From DQG towards DQG+T1+T2, one inequality at a time: the butatriene radical cation (H₂CCCCH₂⁺), (5e, 6o)

The model geometry is D2, with these bond lengths in Å: C1–C2, C3–C4 1.33; C2–C3 1.27; C1–H1, C1–H2, C4–H3, C4–H4 1.09. Angles: C1–C2–C3 180°, C2–C3–C4 180°, H1–C1–C2 121°. Dihedrals: H1–C1–C4–H3 −141°, H2–C1–C4–H3 39°. H is the Coulomb Hamiltonian of 5 electrons in the 6 natural orbitals of a ²B₂ CASSCF/cc-pVDZ solution, with 11 inner orbitals (5 a, 4 b₁, 1 b₂, 1 b₃) kept full. This finite model is defined by its integrals in double precision, and its lower bounds say nothing about the continuum.

Orbitals (D2 labels; main atomic weights):
1 (b₂): π(C2–C3); C2/C3 2p 85%, C1/C4 2p 13%
2 (b₃): π(C–C); C2/C3 2p 74%, C1/C4 2p 26%
3 (b₂): nonbonding; C1/C4 2p 60%, C2/C3 2p 37%
4 (b₃): π*(C1–C2, C3–C4); C1/C4 2p 70%, C2/C3 2p 27%
5 (b₃): π*(C2–C3); C2/C3 2p 92%
6 (b₂): π*(C–C); C2/C3 2p 72%, C1/C4 2p 25%

The determinant Φ with occupations |221000⟩ and unpaired spins up lies at −153.4044 hartree. E is H's lowest doublet eigenvalue, in millihartree (mEh) from there, and −E will be called the correlation energy. Starting from the DQG lower bound, how much does each short violated inequality of type T1 or T2 buy?

Energy bounds are rounded outwards (lower ones down, upper ones up). The gaps and percentages that follow come from the printed numbers.

⟨H⟩ is linear in the one- and two-electron density matrices (the moments), so its minimum under conditions that every state obeys is a lower bound, here certified in interval arithmetic. The minimizing moments are called the optimum. With annihilators a, occupations n = a†a and their total N, ⟨B†B⟩ ≥ 0 for any linear combination B of monomials aa (D), a†a† (Q) or a†a (G). For aaa (T1) or a†aa (T2), the three-electron terms cancel in ⟨B†B + BB†⟩ ≥ 0. With S_z = S = 1/2, the sum rules are ⟨X(N↑ − 3)⟩ = ⟨X(N↓ − 2)⟩ = ⟨XS₊⟩ = 0 for X = 1 or a†a.

Full CI (105 ²B₂ functions) gives a state Ψ with the leading weights |221000⟩ 0.890, |211100⟩ 0.020, |201200⟩ 0.012, |021020⟩ 0.012, |112100⟩ 0.010, |111011⟩ 0.0078 and occupations 1.918, 1.903, 1.001, 0.091, 0.056, 0.032. Ψ proves E ≤ −88.083 and is numerically exact, so a lower bound's gap to that is its own slack. DQG gives E ≥ −96.33, a gap of 9.4% of the correlation energy, and DQG+T1+T2 gives E ≥ −88.756 (0.76%, in 3.5 s). Each step below finds a few monomials that expose a violation in the last optimum, imposes the condition on all their combinations (a small block of its matrix), and minimizes again. Progress is given as a share of the way from DQG to DQG+T1+T2. Moments are uncertified, and those of the DQG optimum include the occupations 1.885, 1.897, 1.008, 0.102, 0.067, 0.041.

Step 1. The optimum violates T1 on orbitals 1 [π(C2–C3)], 2 [π(C–C)], 3 [nonbonding], 5 [π*(C2–C3)] and 6 [π*(C–C)]. Take B₁ = a₅↑a₃↑a₂↑ and B₂ = a₆↑a₃↑a₁↑ (braces are anticommutators).
rounded mean of | Ψ | DQG
{B₁†, B₁} = n₂↑n₃↑n₅↑ + (1−n₂↑)(1−n₃↑)(1−n₅↑) = 1 − n₂↑ − n₃↑ − n₅↑ + n₂↑n₃↑ + n₂↑n₅↑ + n₃↑n₅↑ | 0.020 | 0.022
{B₂†, B₂} = n₁↑n₃↑n₆↑ + (1−n₁↑)(1−n₃↑)(1−n₆↑) | 0.007 | −0.001
{B₁†, B₂} = [n₃↑ + (1−n₃↑)]a†₂↑a†₅↑a₆↑a₁↑ = a†₂↑a†₅↑a₆↑a₁↑ | 0.009 | 0.015
The last column's −0.001 for B₂ is already impossible, and the cross term makes it worse. For B = B₁ − 2B₂, ⟨B†B + BB†⟩ = 0.022 − 4×0.001 − 4×0.015 = −0.042, against 0.012 in Ψ. Then E ≥ −96.16, up by 0.17, and 2.2% of the way.

Step 2. The optimum violates T1 on orbitals 1 [π(C2–C3)], 3 [nonbonding] and 5 [π*(C2–C3)]. Take B₁ = a₅↑a₁↓a₁↑ and B₂ = a₅↑a₃↓a₁↑.
rounded mean of | Ψ | after step 1
{B₁†, B₁} = n₁↑n₁↓n₅↑ + (1−n₁↑)(1−n₁↓)(1−n₅↑) = 1 − n₁↑ − n₁↓ − n₅↑ + n₁↑n₁↓ + n₁↑n₅↑ + n₁↓n₅↑ | 0.008 | 0.003
{B₂†, B₂} = n₁↑n₃↓n₅↑ + (1−n₁↑)(1−n₃↓)(1−n₅↑) | 0.008 | 0.002
{B₁†, B₂} = [n₁↑n₅↑ − (1−n₁↑)(1−n₅↑)]a†₁↓a₃↓ = −(1 − n₁↑ − n₅↑)a†₁↓a₃↓ | 0.000 | 0.008
In the last column the cross term's size exceeds the Cauchy–Schwarz limit √(0.003×0.002) = 0.002. For B = B₁ − B₂, ⟨B†B + BB†⟩ = 0.003 + 0.002 − 2×0.008 = −0.011, against 0.016 in Ψ. Then E ≥ −96.10, up by 0.06, and 3.0% of the way.

Step 3. The optimum violates T1 on orbitals 1 [π(C2–C3)], 3 [nonbonding] and 5 [π*(C2–C3)]. Take B₁ = a₅↑a₃↑a₁↓ and B₂ = a₅↑a₁↓a₁↑.
rounded mean of | Ψ | after step 2
{B₁†, B₁} = n₁↓n₃↑n₅↑ + (1−n₁↓)(1−n₃↑)(1−n₅↑) = 1 − n₁↓ − n₃↑ − n₅↑ + n₁↓n₃↑ + n₁↓n₅↑ + n₃↑n₅↑ | 0.0190 | 0.0138
{B₂†, B₂} = n₁↑n₁↓n₅↑ + (1−n₁↑)(1−n₁↓)(1−n₅↑) | 0.0079 | 0.0051
{B₁†, B₂} = −[n₁↓n₅↑ − (1−n₁↓)(1−n₅↑)]a†₃↑a₁↑ = (1 − n₁↓ − n₅↑)a†₃↑a₁↑ | −0.0103 | −0.0125
In the last column the cross term's size exceeds the Cauchy–Schwarz limit √(0.0138×0.0051) = 0.0084. For B = B₁ + B₂, ⟨B†B + BB†⟩ = 0.0138 + 0.0051 − 2×0.0125 = −0.0061, against 0.0063 in Ψ. Then E ≥ −96.04, up by 0.06, and 3.8% of the way.

Step 4. The optimum violates T2 on orbitals 2 [π(C–C)], 3 [nonbonding], 4 [π*(C1–C2, C3–C4)] and 6 [π*(C–C)]. Take B₁ = a†₂↓a₆↑a₄↑, B₂ = a†₄↓a₆↑a₂↑ and B₃ = a†₃↓a₄↑a₂↑.
rounded mean of | Ψ | after step 3
{B₁†, B₁} = (1−n₂↓)n₄↑n₆↑ + n₂↓(1−n₄↑)(1−n₆↑) = n₂↓ − n₂↓n₄↑ − n₂↓n₆↑ + n₄↑n₆↑ | 0.9087 | 0.9202
{B₂†, B₂} = n₂↑(1−n₄↓)n₆↑ + (1−n₂↑)n₄↓(1−n₆↑) | 0.0187 | 0.0159
{B₃†, B₃} = n₂↑(1−n₃↓)n₄↑ + (1−n₂↑)n₃↓(1−n₄↑) | 0.0127 | 0.0099
{B₁†, B₂} = −[n₆↑ + (1−n₆↑)]a†₄↑a†₄↓a₂↓a₂↑ = −a†₄↑a†₄↓a₂↓a₂↑ | 0.1073 | 0.1169
{B₁†, B₃} = −[n₄↑ + (1−n₄↑)]a†₃↓a†₆↑a₂↓a₂↑ = −a†₃↓a†₆↑a₂↓a₂↑ | 0.0146 | 0.0391
{B₂†, B₃} = [n₂↑ + (1−n₂↑)]a†₃↓a†₆↑a₄↓a₄↑ = a†₃↓a†₆↑a₄↓a₄↑ | −0.0035 | −0.0029
For B = B₁ − 5B₂ − 3B₃, the last column gives ⟨B†B + BB†⟩ = 0.9202 + 25×0.0159 + 9×0.0099 − 10×0.1169 − 6×0.0391 − 30×0.0029 = −0.0838, against 0.2249 in Ψ. Then E ≥ −95.96, up by 0.08, and 4.9% of the way.

Step 5. The optimum violates T1 on orbitals 2 [π(C–C)], 3 [nonbonding], 4 [π*(C1–C2, C3–C4)] and 6 [π*(C–C)]. Take B₁ = a₄↑a₃↓a₂↑ and B₂ = a₆↓a₄↑a₂↑.
rounded mean of | Ψ | after step 4
{B₁†, B₁} = n₂↑n₃↓n₄↑ + (1−n₂↑)(1−n₃↓)(1−n₄↑) = 1 − n₂↑ − n₃↓ − n₄↑ + n₂↑n₃↓ + n₂↑n₄↑ + n₃↓n₄↑ | 0.0273 | 0.0196
{B₂†, B₂} = n₂↑n₄↑n₆↓ + (1−n₂↑)(1−n₄↑)(1−n₆↓) | 0.0067 | −0.0009
{B₁†, B₂} = −[n₂↑n₄↑ − (1−n₂↑)(1−n₄↑)]a†₃↓a₆↓ = (1 − n₂↑ − n₄↑)a†₃↓a₆↓ | −0.0066 | −0.0083
The last column's −0.0009 for B₂ is already impossible, and the cross term makes it worse. For B = B₁ + 2B₂, ⟨B†B + BB†⟩ = 0.0196 − 4×0.0009 − 4×0.0083 = −0.0172, against 0.0277 in Ψ. Then E ≥ −95.91, up by 0.05, and 5.5% of the way.

Step 6. The optimum violates T1 on orbitals 1 [π(C2–C3)], 2 [π(C–C)], 3 [nonbonding], 4 [π*(C1–C2, C3–C4)] and 5 [π*(C2–C3)]. Take B₁ = a₅↑a₄↑a₂↓, B₂ = a₅↑a₃↑a₁↓ and B₃ = a₅↑a₁↓a₁↑.
rounded mean of | Ψ | after step 5
{B₁†, B₁} = n₂↓n₄↑n₅↑ + (1−n₂↓)(1−n₄↑)(1−n₅↑) = 1 − n₂↓ − n₄↑ − n₅↑ + n₂↓n₄↑ + n₂↓n₅↑ + n₄↑n₅↑ | 0.0177 | 0.0177
{B₂†, B₂} = n₁↓n₃↑n₅↑ + (1−n₁↓)(1−n₃↑)(1−n₅↑) | 0.0190 | 0.0160
{B₃†, B₃} = n₁↑n₁↓n₅↑ + (1−n₁↑)(1−n₁↓)(1−n₅↑) | 0.0079 | 0.0068
{B₁†, B₂} = [n₅↑ + (1−n₅↑)]a†₂↓a†₄↑a₃↑a₁↓ = a†₂↓a†₄↑a₃↑a₁↓ | −0.0066 | −0.0127
{B₁†, B₃} = [n₅↑ + (1−n₅↑)]a†₂↓a†₄↑a₁↓a₁↑ = a†₂↓a†₄↑a₁↓a₁↑ | 0.0030 | 0.0001
{B₂†, B₃} = −[n₁↓n₅↑ − (1−n₁↓)(1−n₅↑)]a†₃↑a₁↑ = (1 − n₁↓ − n₅↑)a†₃↑a₁↑ | −0.0103 | −0.0104
For B = B₁ + B₂ + B₃, the last column gives ⟨B†B + BB†⟩ = 0.0177 + 0.0160 + 0.0068 − 2×0.0127 + 2×0.0001 − 2×0.0104 = −0.0055, against 0.0168 in Ψ. Then E ≥ −95.87, up by 0.04, and 6.1% of the way.

Step 7. The optimum violates T1 on orbitals 1 [π(C2–C3)], 2 [π(C–C)], 3 [nonbonding], 4 [π*(C1–C2, C3–C4)], 5 [π*(C2–C3)] and 6 [π*(C–C)]. Take B₁ = a₅↑a₃↑a₂↑, B₂ = a₆↑a₃↑a₁↑ and B₃ = a₆↑a₄↑a₂↑.
rounded mean of | Ψ | after step 6
{B₁†, B₁} = n₂↑n₃↑n₅↑ + (1−n₂↑)(1−n₃↑)(1−n₅↑) = 1 − n₂↑ − n₃↑ − n₅↑ + n₂↑n₃↑ + n₂↑n₅↑ + n₃↑n₅↑ | 0.0197 | 0.0204
{B₂†, B₂} = n₁↑n₃↑n₆↑ + (1−n₁↑)(1−n₃↑)(1−n₆↑) | 0.0067 | 0.0095
{B₃†, B₃} = n₂↑n₄↑n₆↑ + (1−n₂↑)(1−n₄↑)(1−n₆↑) | 0.0012 | 0.0009
{B₁†, B₂} = [n₃↑ + (1−n₃↑)]a†₂↑a†₅↑a₆↑a₁↑ = a†₂↑a†₅↑a₆↑a₁↑ | 0.0088 | 0.0140
{B₁†, B₃} = [n₂↑ + (1−n₂↑)]a†₃↑a†₅↑a₆↑a₄↑ = a†₃↑a†₅↑a₆↑a₄↑ | −0.0004 | 0.0001
{B₂†, B₃} = [n₆↑ + (1−n₆↑)]a†₁↑a†₃↑a₄↑a₂↑ = a†₁↑a†₃↑a₄↑a₂↑ | −0.0010 | −0.0041
For B = B₁ − 2B₂ − 2B₃, the last column gives ⟨B†B + BB†⟩ = 0.0204 + 4×0.0095 + 4×0.0009 − 4×0.0140 − 4×0.0001 − 8×0.0041 = −0.0272, against 0.0097 in Ψ. Then E ≥ −95.84, up by 0.03, and 6.5% of the way.

Step 8. The optimum violates T1 on orbitals 1 [π(C2–C3)], 3 [nonbonding], 4 [π*(C1–C2, C3–C4)] and 5 [π*(C2–C3)]. Take B₁ = a₄↑a₃↓a₁↑, B₂ = a₅↑a₁↓a₁↑ and B₃ = a₅↑a₃↓a₁↑.
rounded mean of | Ψ | after step 7
{B₁†, B₁} = n₁↑n₃↓n₄↑ + (1−n₁↑)(1−n₃↓)(1−n₄↑) = 1 − n₁↑ − n₃↓ − n₄↑ + n₁↑n₃↓ + n₁↑n₄↑ + n₃↓n₄↑ | 0.0390 | 0.0362
{B₂†, B₂} = n₁↑n₁↓n₅↑ + (1−n₁↑)(1−n₁↓)(1−n₅↑) | 0.0079 | 0.0071
{B₃†, B₃} = n₁↑n₃↓n₅↑ + (1−n₁↑)(1−n₃↓)(1−n₅↑) | 0.0076 | 0.0039
{B₁†, B₂} = [n₁↑ + (1−n₁↑)]a†₃↓a†₄↑a₅↑a₁↓ = a†₃↓a†₄↑a₅↑a₁↓ | 0.0018 | 0.0037
{B₁†, B₃} = [n₁↑n₃↓ − (1−n₁↑)(1−n₃↓)]a†₄↑a₅↑ = −(1 − n₁↑ − n₃↓)a†₄↑a₅↑ | −0.0088 | −0.0099
{B₂†, B₃} = [n₁↑n₅↑ − (1−n₁↑)(1−n₅↑)]a†₁↓a₃↓ = −(1 − n₁↑ − n₅↑)a†₁↓a₃↓ | 0.0005 | 0.0053
For B = B₁ − 2B₂ + 3B₃, the last column gives ⟨B†B + BB†⟩ = 0.0362 + 4×0.0071 + 9×0.0039 − 4×0.0037 − 6×0.0099 − 12×0.0053 = −0.0381, against 0.0730 in Ψ. Then E ≥ −95.79, up by 0.05, and 7.1% of the way.

Some later steps, taken in the same way:
step | type | the block's lowest eigenvalue | E ≥ | of the way | gap over −E
10 | T1 | −0.0026 | −95.74 | 7.8% | 8.7%
15 | T1 | −0.0016 | −95.69 | 8.4% | 8.6%
20 | T1 | −0.0010 | −95.54 | 10% | 8.5%
30 | T1 | −0.0013 | −95.44 | 12% | 8.4%
40 | T1 | −0.0011 | −95.33 | 13% | 8.2%

At step 10, withdrawing the block of step 1, 2, 3, 4, 5, 6, 7 or 8 would cost under 0.01, under 0.01, under 0.01, 0.04, 0.06, 0.04, 0.03 or 0.05 mEh. After step 40, the whole matrices still have an eigenvalue of −0.0091 in T1 and −0.014 in T2.